20 spin-polarized electrons on Haldane's sphere at 2l = 41 with Coulomb repulsion in graphene's n = 1 level

N = 20 spin-polarized electrons share the 42 orbitals of one Landau level on a sphere, a finite shell with l = 41/2. That is the value 2l = 2 N + 1 of the anti-Pfaffian ν = 1/2 state. With n_m the number of pairs of angular momentum 2l − m (m odd), and Haldane's pseudopotentials V_m as coefficients,
H = 0.5165 n₁ + 0.3122 n₃ + 0.2419 n₅ + 0.2066 n₇ + 0.1845 n₉ + 0.1691 n₁₁ + 0.1577 n₁₃ + 0.1489 n₁₅ + 0.142 n₁₇ + 0.1364 n₁₉ + 0.1318 n₂₁ + 0.128 n₂₃ + 0.1249 n₂₅ + 0.1223 n₂₇ + 0.1201 n₂₉ + 0.1184 n₃₁ + 0.117 n₃₃ + 0.116 n₃₅ + 0.1152 n₃₇ + 0.1148 n₃₉ + 0.1146 n₄₁.
These are the rounded values for 1/r (in units of e²/εℓ) in graphene's n = 1 level (equal parts of n = 0 and n = 1), with r the chord in magnetic lengths ℓ and radius √20. There is no neutralizing background. Bound the ground-state energy E.

Bounds are rounded outwards (lower ones down, upper ones up), and the certificate's constant down. Gaps come from the printed numbers.

The 21 numbers n_m ≥ 0 sum to 190. Spread evenly over the pair states they give 39.411, the mean energy of all 5.1×10¹¹ states. The occupations 100001111110000000001111111110000000011110 of the L_z orbitals give E ≤ 37.498. An unrestricted determinant (0.7 s) gives E ≤ 37.267. Gaps to the best upper bound are given as shares of the 2.144 gained below that mean.

Minimizing ⟨H⟩ over mean n_m, under conditions that every state obeys, bounds E from below. The rank-k density multipole has the square G_k = 20 + 2 Σ R_k(m) n_m ≥ 0, where the 6j symbol in R_k(m) = 42(−1)^m{41/2 41/2 41−m; 41/2 41/2 k} makes it a polynomial in x = (41 − m)(42 − m)/881.5 − 1: R₁ = x, R₂ = (5289 x² + 6 x − 1763)/3520.
With G₁ alone, the minimum 30.387 has n₁₁ ≈ 37.20 and n₁₃ ≈ 152.80, where R₁ ≈ 0.055, −0.079 and G₁ = 0. Dually, with rounded multipliers, every V_m ≥ 0.1644 + 0.0852 R₁, and Σ R_k n_m ≥ −10, so E ≥ 190·0.1644 − 10·0.0852 ≥ 30.384.
With G₁ and G₂ alone, the minimum 32.989 has n₇ ≈ 53.88, n₉ ≈ 89.54 and n₄₁ ≈ 46.58, where R₂ ≈ −0.316, −0.442, 1.000 and G₁ = G₂ = 0. Dually, again with rounded multipliers, every V_m ≥ 0.1816 + 0.1100 R₁ + 0.0429 R₂, so E ≥ 190·0.1816 − 10·0.1529 ≥ 32.975.
With G₁, …, G₃ alone, the minimum 34.652 has n₅ ≈ 74.75, n₇ ≈ 23.04, n₂₁ ≈ 1.95 and n₂₃ ≈ 90.26, where R₃ ≈ −0.434, −0.421, 0.428, 0.347 and G₁ = G₂ = G₃ = 0.
With G₁, …, G₄ alone, the minimum 35.513 has n₃ ≈ 22.26, n₅ ≈ 54.86, n₁₇ ≈ 58.56, n₁₉ ≈ 34.53 and n₄₁ ≈ 19.79, where R₄ ≈ −0.427, −0.316, 0.043, −0.158, 1.000 and G₁ = G₂ = G₃ = G₄ = 0.
Each row gives the bound, and the multipole that its minimum violates most, both from unrounded n_m.
conditions | E ≥ | gap | worst multipole | time
G_k, k ≤ 1 | 30.387 | 321% | G₂ = −167 | <1 ms
G_k, k ≤ 2 | 32.989 | 200% | G₃ = −169 | 1 ms
G_k, k ≤ 3 | 34.652 | 122% | G₄ = −105 | 2 ms
G_k, k ≤ 4 | 35.513 | 82% | G₅ = −87 | 2 ms
G_k, k ≤ 5 | 35.872 | 65% | G₆ = −41 | 3 ms
G_k, k ≤ 6 | 35.953 | 61% | G₁₅ = −46 | 4 ms
G_k, k ≤ 8 | 35.954 | 61% | G₁₅ = −28 | 6 ms
G_k, k ≤ 10 | 35.954 | 61% | G₁₅ = −33 | 7 ms
G_k, k ≤ 12 | 35.954 | 61% | G₁₅ = −33 | 9 ms
G_k, k ≤ 16 | 35.970 | 60% | G₁₇ = −19 | 30 ms
G_k, k ≤ 20 | 35.985 | 60% | G₃₁ = −16 | 40 ms
G_k, k ≤ 28 | 35.986 | 60% | G₃₁ = −9.6 | 90 ms
G_k, k ≤ 41 | 35.988 | 60% | all ≥ 0 | 0.1 s
Onsager's choice, subtracting the potential's own multipole expansion, gives 35.839 (gap 67%).

A rounded certificate for the full linear program subtracts
0.09972 G₁ + 0.08007 G₂ + 0.05649 G₃ + 0.03331 G₄ + 0.01512 G₅ + 0.00423 G₆ + 0.0006 G₁₂ + 0.00271 G₁₃ + 0.00465 G₁₄ + 0.00563 G₁₅ + 0.00495 G₁₆ + 0.00342 G₁₇ + 0.00172 G₁₈ + 0.00015 G₂₈ + 0.00022 G₃₁ + 0.00026 G₃₇
from H, leaving the constant −6.265000 and pair energies ≥ 0.222380. So E ≥ 190·0.222380 − 6.265000 ≥ 35.987. The best trial state's excess of 1.280 over that sits, by unrounded values, in G₃ (21%), G₄ (19%), G₂ (17%), G₅ (11%), G₁ (7%) and G₆ (4%), with the other 21% in smaller terms. The unrounded certificate, which isn't printed, proves the stronger 35.988.

For cubic O, O†O + OO† has no three-body part, so it constrains the n_m too. Its positivity for O = a†a†a† (T1: 57 blocks up to 7×7, 0.1 s) gives 36.350 (gap 43%). Adding O = a†a†a (T2: 61 blocks up to 21×21, 0.8 s) gives 36.559 (gap 33%). In all, 36.559 ≤ E ≤ 37.267, with the lower bound from the run with T2, whose own certificate isn't printed.

The mean n_m for m ≤ 19 at each optimum, and the structure factor from all the unrounded n_m (uncertified):
m | x | spread evenly | linear program | + T1, T2 | best trial
1 | 0.86 | 17.87 | 0.34 | 5.71 | 9.86
3 | 0.68 | 16.99 | 41.80 | 28.00 | 22.13
5 | 0.51 | 16.11 | 11.86 | 17.30 | 17.78
7 | 0.35 | 15.23 | 0 | 10.83 | 12.16
9 | 0.20 | 14.34 | 16.09 | 12.32 | 13.04
11 | 0.06 | 13.46 | 17.51 | 15.21 | 15.49
13 | −0.08 | 12.58 | 27.61 | 15.40 | 15.26
15 | −0.20 | 11.70 | 8.65 | 13.58 | 12.58
17 | −0.32 | 10.81 | 6.25 | 10.92 | 9.80
19 | −0.43 | 9.93 | 0 | 8.96 | 8.62
G_k/20 for k = 1, …, 12, linear program: 0, 0, 0, 0, 0, 0, 0.85, 4.31, 1.45, 0.88, 1.19, 0.
+ T1, T2: 0.00, 0.03, 0.08, 0.16, 0.29, 0.49, 1.61, 1.66, 1.23, 0.94, 0.71, 0.54.
Best trial: 0.05, 0.13, 0.24, 0.36, 0.48, 0.61, 1.01, 1.48, 0.80, 0.70, 0.68, 0.61.

Adding ⟨H⟩ ≤ 37.267 and extremizing each quantity proves that every ground state has 5.57 ≤ ⟨n₁⟩ ≤ 13.07, 8.52 ≤ ⟨n₃⟩ ≤ 30.19, 3.31 ≤ ⟨G₈⟩ ≤ 59.64 and G₁ ≤ 7.39. As L(L + 1) = 440.75 G₁, its angular momentum is L ≤ 56, out of a possible 220.